Testing the harmonic approximation for a quadratic-plus-octic potential in three dimensions

(a) A particle in three dimensions has H = −∇² + V with V = r⁸/4 + r² (ħ²/2m = 1). E₀ is its lowest energy. Let C be the estimate of E₀ from the harmonic approximation at the minimum of V. Prove or refute the claim E₀ ≥ C.
(b) As in (a), with V = 2r⁸ + r².
(c) As in (a), with V = 4r⁸ + r².

Bounds are rounded outwards (lower ones down, upper ones up). Gaps and percentages come from the rounded numbers as printed.

(a) The ground state has no node, so work among radial states. Here ∇²ψ = ψ″ + 2ψ′/r, with weight r².

V is least at r = 0, where V ≈ r², a 3-dimensional oscillator. So C = 3.

For real W(r), integrating ‖ψ′ + Wψ‖² by parts gives H = A†A + U, with A = d/dr + W and U = V + div W − W², where div W = W′ + 2W/r (it is enough to treat ψ that vanish near r = 0). As A†A ≥ 0, E₀ ≥ inf U, and a number lies under U if the difference can be written with no negative term. With W = ar, U = r⁸/4 + (1 − a²)r² + 3a, and inf U is largest near a = 1.45. For W = 3r/2,
  div W = 9/2 and W² = 9r²/4
  U = r⁸/4 − 5r²/4 + 9/2
  U − 27/8 = r⁸/4 − 5r²/4 + 9/8 = (r² − 1)²(r⁴/4 + r²/2 + 5/8) + (1/8)(r² − 2)² ≥ 0
so E₀ ≥ 27/8 > 3.37. That exceeds C, so the claim is true here.

Upper bound. The mean energy of any trial state is at least E₀. The state ψ = e^(−ar²/2) has ⟨rⁿ⁺²⟩/⟨rⁿ⟩ = (n + 3)/(2a), and kinetic energy 3a/2. So ⟨H⟩ = 3a/2 + 945/(64a⁴) + 3/(2a), which has a minimum near a = 2.19, and a = 2 gives E₀ ≤ 3 + 945/1024 + 3/4 = 4785/1024 < 4.68.

A more flexible state does better. Take ψ = (1 + 6r²/5)φ with φ = e^(−3r²/2), so that ψ′/φ = −18r³/5 − 3r/5. Averaging over the normalized φ², ⟨rⁿ⁺²⟩/⟨rⁿ⟩ = (n + 3)/6, so ⟨r²⟩ = 1/2, ⟨r⁴⟩ = 5/12, ⟨r⁶⟩ = 35/72, ⟨r⁸⟩ = 35/48, ⟨r¹⁰⟩ = 385/288 and ⟨r¹²⟩ = 5005/1728. Then
  norm = ⟨36r⁴/25 + 12r²/5 + 1⟩ = 3/5 + 6/5 + 1 = 14/5
  kinetic = ⟨324r⁶/25 + 108r⁴/25 + 9r²/25⟩ = 63/10 + 9/5 + 9/50 = 207/25
  potential = ⟨9r¹²/25 + 3r¹⁰/5 + r⁸/4 + 36r⁶/25 + 12r⁴/5 + r²⟩ = 1001/960 + 77/96 + 35/192 + 7/10 + 1 + 1/2 = 2029/480
and E₀ ≤ (207/25 + 2029/480)/(14/5) = 30017/6720 < 4.47.

So 3.37 ≤ E₀ ≤ 4.47, a gap of 25% of the zero-point energy. Numerically (uncertified) E₀ ≈ 4.400. On the same scale the lower bound misses it by 23%, and the upper bounds 4.68 and 4.47 by 6.4% and 1.6%. C = 3 lies below the numerical E₀ by 32% of that scale.

(b) V is least at r = 0, where V ≈ r², a 3-dimensional oscillator. So C = 3.

With W = ar, U = 2r⁸ + (1 − a²)r² + 3a, and inf U is largest near a = 2.04. For W = 2r,
  div W = 6 and W² = 4r²
  U = 2r⁸ − 3r² + 6
  U − 35/8 = 2r⁸ − 3r² + 13/8 = 2(r⁴ − 1/2)² + 2(r² − 3/4)² ≥ 0
so E₀ ≥ 35/8 > 4.37. That exceeds C, so the claim is true here.

Upper bound. The state ψ = e^(−ar²/2) has ⟨rⁿ⁺²⟩/⟨rⁿ⟩ = (n + 3)/(2a), and kinetic energy 3a/2. So ⟨H⟩ = 3a/2 + 945/(8a⁴) + 3/(2a), which has a minimum near a = 3.22, and a = 3 gives E₀ ≤ 9/2 + 35/24 + 1/2 = 155/24 < 6.46.

A more flexible state does better. Take ψ = (1 + 3r²/2)φ with φ = e^(−9r²/4), so that ψ′/φ = −27r³/4 − 3r/2. Averaging over the normalized φ², ⟨rⁿ⁺²⟩/⟨rⁿ⟩ = (n + 3)/9, so ⟨r²⟩ = 1/3, ⟨r⁴⟩ = 5/27, ⟨r⁶⟩ = 35/243, ⟨r⁸⟩ = 35/243, ⟨r¹⁰⟩ = 385/2187 and ⟨r¹²⟩ = 5005/19683. Then
  norm = ⟨9r⁴/4 + 3r² + 1⟩ = 5/12 + 1 + 1 = 29/12
  kinetic = ⟨729r⁶/16 + 81r⁴/4 + 9r²/4⟩ = 105/16 + 15/4 + 3/4 = 177/16
  potential = ⟨9r¹²/2 + 6r¹⁰ + 2r⁸ + 9r⁶/4 + 3r⁴ + r²⟩ = 5005/4374 + 770/729 + 70/243 + 35/108 + 5/9 + 1/3 = 32381/8748
and E₀ ≤ (177/16 + 32381/8748)/(29/12) < 6.11.

So 4.37 ≤ E₀ ≤ 6.11, a gap of 29% of the zero-point energy. Numerically (uncertified) E₀ ≈ 6.000. On the same scale the lower bound misses it by 27%, and the upper bounds 6.46 and 6.11 by 7.7% and 1.8%. C = 3 lies below the numerical E₀ by 50% of that scale.

(c) V is least at r = 0, where V ≈ r², a 3-dimensional oscillator. So C = 3.

With W = ar, U = 4r⁸ + (1 − a²)r² + 3a, and inf U is largest near a = 2.31. For W = 2r,
  div W = 6 and W² = 4r²
  U = 4r⁸ − 3r² + 6
  U − 14/3 = 4r⁸ − 3r² + 4/3 = r²(r² − 1/2)²(4r² + 4) + 3(r² − 2/3)² ≥ 0
so E₀ ≥ 14/3 > 4.66. That exceeds C, so the claim is true here.

Upper bound. The state ψ = e^(−ar²/2) has ⟨rⁿ⁺²⟩/⟨rⁿ⟩ = (n + 3)/(2a), and kinetic energy 3a/2. So ⟨H⟩ = 3a/2 + 945/(4a⁴) + 3/(2a), which has a minimum near a = 3.69, and a = 4 gives E₀ ≤ 6 + 945/1024 + 3/8 = 7473/1024 < 7.30.

A more flexible state does better. Take ψ = (1 + 2r²)φ with φ = e^(−5r²/2), so that ψ′/φ = −10r³ − r. Averaging over the normalized φ², ⟨rⁿ⁺²⟩/⟨rⁿ⟩ = (n + 3)/10, so ⟨r²⟩ = 3/10, ⟨r⁴⟩ = 3/20, ⟨r⁶⟩ = 21/200, ⟨r⁸⟩ = 189/2000, ⟨r¹⁰⟩ = 2079/20000 and ⟨r¹²⟩ = 27027/200000. Then
  norm = ⟨4r⁴ + 4r² + 1⟩ = 3/5 + 6/5 + 1 = 14/5
  kinetic = ⟨100r⁶ + 20r⁴ + r²⟩ = 21/2 + 3 + 3/10 = 69/5
  potential = ⟨16r¹² + 16r¹⁰ + 4r⁸ + 4r⁶ + 4r⁴ + r²⟩ = 27027/12500 + 2079/1250 + 189/500 + 21/50 + 3/5 + 3/10 = 34521/6250
and E₀ ≤ (69/5 + 34521/6250)/(14/5) = 17253/2500 < 6.91.

So 4.66 ≤ E₀ ≤ 6.91, a gap of 33% of the zero-point energy. Numerically (uncertified) E₀ ≈ 6.744. On the same scale the lower bound misses it by 31%, and the upper bounds 7.30 and 6.91 by 8.2% and 2.5%. C = 3 lies below the numerical E₀ by 56% of that scale.